Bose–Hubbard model on the sawtooth chain at filling 1/3

Each site of the infinite sawtooth chain (a base chain of A sites, with a tip B joined to both ends of each base bond) holds any number of bosons, n = b†b. An A site (1/2 of all) has 2 tip bonds and 2 base bonds, and a B site has 2 tip bonds.
H = −Σ_tip K_ij − ¼ Σ_base K_ij + Σ u_i, with K_ij = b_i†b_j + h.c. and u = (3/2)n(n − 1), to which B sites add (2/3)n.
Bound e, the lowest energy per site at mean density ⟨n⟩ = 1/3.

Bounds and percentage ranges are rounded outwards (lower ends down, upper ends up), and the tail's coefficients down. Gaps and other percentages come from the printed numbers.

Anderson's bound writes H as a sum of overlapping cluster Hamiltonians h, each at least its lowest level. A chemical potential handles the density: replacing u by v = u + 1.93n shifts e by 193/300. Each h conserves N = Σ n, so small N can be diagonalized (levels at or near the minimum are rounded down, to certified floors). For the tail of large N, h is bounded by a sum of one-site floors, since ±K_ij ≤ n_i + n_j.
A tip bond, from A to B, has h = −K₁₂ + 0.4v₁ + ½v₂. On |0, 2⟩, |1, 1⟩, |2, 0⟩ it is [1229/300, −√2, 0; −√2, 2.0703333, −√2; 0, −√2, 2.744]. For N = 0…2 the lowest levels are 0, 0.0011, 0.5784. For whole n the floor is 0.6n² − 0.828n ≥ 0.3n − 0.528 on A and 0.75n² − (271/600)n ≥ 0.3n − 1/600 on B, so h ≥ 0.3N − 0.52967, which is at least 0.07033 from N = 2 on.
A base bond has h = −¼K₁₂ + 0.1(v₁ + v₂). On |1, 1⟩, |2, 0⟩ (symmetrized) it is [0.386, −1/2; −1/2, 0.686]. For N = 0…2 the lowest levels are 0, −0.05701, 0.014. For whole n the floor is 0.15n² − 0.207n ≥ 0.2n − 0.257 on each end, so h ≥ 0.2N − 0.514, which is at least 0.086 from N = 3 on.
So e ≥ −193/300 + 0 + 1/2 × (−0.05701) ≥ −0.6719.

For the star of bonds around an A site, let h be 0.77u + 1.47n at the centre, plus the mean of u + 1.6n − 2K over its 2 tip neighbours, plus the mean of 0.23u + 0.13n − 0.25K over its 2 base neighbours. For N = 0…6 the lowest levels are 0, −0.1801, −0.18104, −0.1137, 0.12, 0.4729, 0.9305. For whole n the floor is 1.155n² − 1.935n ≥ 0.4n − 1.18 on the centre, 0.75n² − (37/60)n ≥ 0.4n − 4/15 on each of 2 tips and 0.1725n² − 0.2325n ≥ 0.4n − 0.575 on each of 2 tips, so h ≥ 0.4N − 859/300, which is at least −0.06334 from N = 7 on. The stars add up to H with u replaced by u + 1.6n, so e ≥ −8/15 + 1/2 × (−0.18104) ≥ −0.6239.

Trial states bound e from above. The best Gutzwiller product of one-site states that was found has probabilities P(0), P(1), … ≈ 0.622, 0.347, 0.030, 0.001, <0.001, … with |⟨b⟩| = 0.62 on A, and 0.757, 0.230, 0.013, <0.001, … with |⟨b⟩| = 0.50 on B. From its unrounded amplitudes, on-site energy 0.1555 and hopping −0.711 give e ≤ −0.5555. Products of clusters of 2 sites, holding 1/2 of the tip bonds, give −0.5623. Matrix-product states of bond dimension 2, 4, 8 and 12 give −0.5864, −0.5896, −0.5900 and −0.5901.

In the table, a cluster's bonds first have equal weights within a class, each with its share of its ends. Then each u, n and bond gets its own weight. The chemical potential is optimized for every entry. Sectors up to the listed N (lower for a row's smaller clusters) are certified one by one, on symmetric states, which hold the lowest level by Perron–Frobenius. A double star is a bond and every bond that touches it. A star's rim is the bonds among its tips. 'With all neighbours' adds every adjacent site, and all bonds among them. A ball of radius 2 has the sites within two steps of one, and their bonds. An asterisk means that the tail's floor is reached, so a higher N could do better. Gaps from the reweighted bounds to −0.5901 are relative to T = 0.715, the size of the hopping energy in the matrix-product state.
clusters | sites | N ≤ | states in the largest sector | e ≥ (equal) | e ≥ (reweighted) | gap | seconds
bonds | 2, 2 | 24 | 25 | −0.6712 | −0.6667 | 11% | 0.2
triangles | 3 | 5 | 12 | −0.6497 | −0.6497 | 8.3% | 0.05
stars | 5, 3 | 8 | 175 | −0.6338 | −0.6238 | 4.7% | 0.3
stars with their rims | 5, 3 | 8 | 255 | −0.6285 | −0.6122 | 3.1% | 0.2
double stars | 5, 7 | 12 | 9324 | −0.6115 | −0.6028 | 1.8% | 2
triangles with all neighbours | 7 | 10 | 4032 | −0.6052 | −0.6019 | 1.7% | 0.5
bonds with all neighbours | 5, 7 | 10 | 4032 | −0.6116 | −0.6020 | 1.7% | 0.9
balls of radius 2 | 9, 7 | 13 | 101850 | −0.6049 | −0.5991* | 1.3% | 25

For the balls of radius 2, leaving the weights of n, of u or of the bonds unoptimized gives −0.6024, −0.6028 or −0.6036. With all weights free, also making equivalent sites agree on every P(n) up to n = 4 gives −0.5990. Thus −0.5990 ≤ e ≤ −0.5901, and the Gutzwiller bound is too high by 4.8% to 6.1% of T.

With the hopping scaled by s, using reweighted triangles with all neighbours:
s | e ≥ | Gutzwiller e ≤ | its largest |⟨b⟩|
1/4 | −0.0922 | −0.0676 | 0.58
1/2 | −0.2498 | −0.2131 | 0.61
3/4 | −0.4229 | −0.3802 | 0.62
5/4 | −0.7839 | −0.7349 | 0.62
3/2 | −0.9676 | −0.9167 | 0.62
2 | −1.3380 (limited by the tail) | −1.2847 | 0.62
As e is concave in s, the true hopping energy at s = 1 is at least (−1.338 + 0.5901)/1 = −0.7479 and at most (−0.5901 + 0.2498)/0.5 = −0.6806.